An electron in a tetragonal nanocrystal with 12 facets

In nm, the crystal is cut out by x + y ≤ 6 and x + z ≤ 7, with their images under all sign changes and the exchange of x and y. Bound the lowest eigenvalue λ of the continuum −∇² with hard walls, and the confinement energy 38.1λ/m meV for an effective mass of m = 0.1 electron masses.

Bounds are rounded outwards (lower ones down, upper ones up). Gaps, percentages and energies in meV come from the printed bounds.

facet | copies | corners | area | distance from (0, 0, 0) | copies×area/distance
x + y = 6 | 4 | (6, 0, −1), (3, 3, −4), (0, 6, −1), (0, 6, 1), (3, 3, 4), (6, 0, 1) | 30√2 | 3√2 | 40
x + z = 7 | 8 | (6, 0, 1), (3, 3, 4), (0, 0, 7), (3, −3, 4) | 18√2 | 7√2/2 | 288/7

The volume is 240 + 336 = 576, and a ball of that volume has a lower level (Faber–Krahn), so λ ≥ 0.3704. A trial state that is constant on scaled copies of the surface gives λ ≤ π²Σ(area/distance)/(3×volume) ≈ π²×81.143/(3×576.00), at most 0.4635.

The section at height z or −z has the area S = 72 for 0 ≤ z ≤ 1, 68 + 8z − 4z² for 1 ≤ z ≤ 4 and 196 − 56z + 4z² for 4 ≤ z ≤ 7. By Faber–Krahn in the plane it costs at least V = (2.4048255…)²π/S, so the lowest level of −f″ + Vf is a lower bound. With each slab's least V, integrate −f″ + Vf = 0.351f downwards from f(7) = 0:

down to z | largest S | V ≥ | −f′/f
6.8 | 0.1600 | 113 | 10.9
6.4 | 1.440 | 12.6 | 3.73
6 | 4.000 | 4.54 | 2.29
5.6 | 7.840 | 2.31 | 1.64
5.2 | 12.96 | 1.40 | 1.26
4.8 | 19.36 | 0.938 | 0.998
4.4 | 27.04 | 0.671 | 0.807
4 | 36.00 | 0.504 | 0.657
3.6 | 44.96 | 0.404 | 0.537
3.2 | 52.64 | 0.345 | 0.440
2.8 | 59.04 | 0.307 | 0.359
2.4 | 64.16 | 0.283 | 0.290
2 | 68.00 | 0.267 | 0.230
1.6 | 70.56 | 0.257 | 0.176
1.2 | 71.84 | 0.252 | 0.127
0.8 | 72.00 | 0.252 | 0.083
0.4 | 72.00 | 0.252 | 0.042
0 | 72.00 | 0.252 | 0.0018

With no node and f still growing at the middle, λ ≥ 0.351. Among states even under x → −x, y → −y and z → −z, Liu's Crouzeix–Raviart bound (8552 faces) puts the first two levels above 0.378 and 1.03. Given the second, Lehmann–Goerisch turns each Ritz upper bound into a lower one, here with polynomials on 58 tetrahedra:

degree | functions | lower | upper | gap/upper | time
2 | 83 | 0.3945 | 0.4000 | 1.4% | 20 ms
3 | 271 | 0.39651 | 0.39676 | 0.063% | 40 ms
4 | 634 | 0.396599 | 0.396637 | 0.0096% | 80 ms
6 | 2117 | 0.3966159 | 0.3966202 | 0.0011% | 0.4 s

With 0.3966159 ≤ λ ≤ 0.3966202, the energy is 151.110 to 151.113 meV, of which Faber–Krahn proves 93% and the slices 88%. The lowest level that is odd under x → −x lies in [0.84414, 0.84432], by the same method, so it is 170.50 to 170.58 meV higher. The lowest level that is odd under z → −z lies in [0.72804, 0.72818], by the same method, so it is 126.27 to 126.33 meV higher.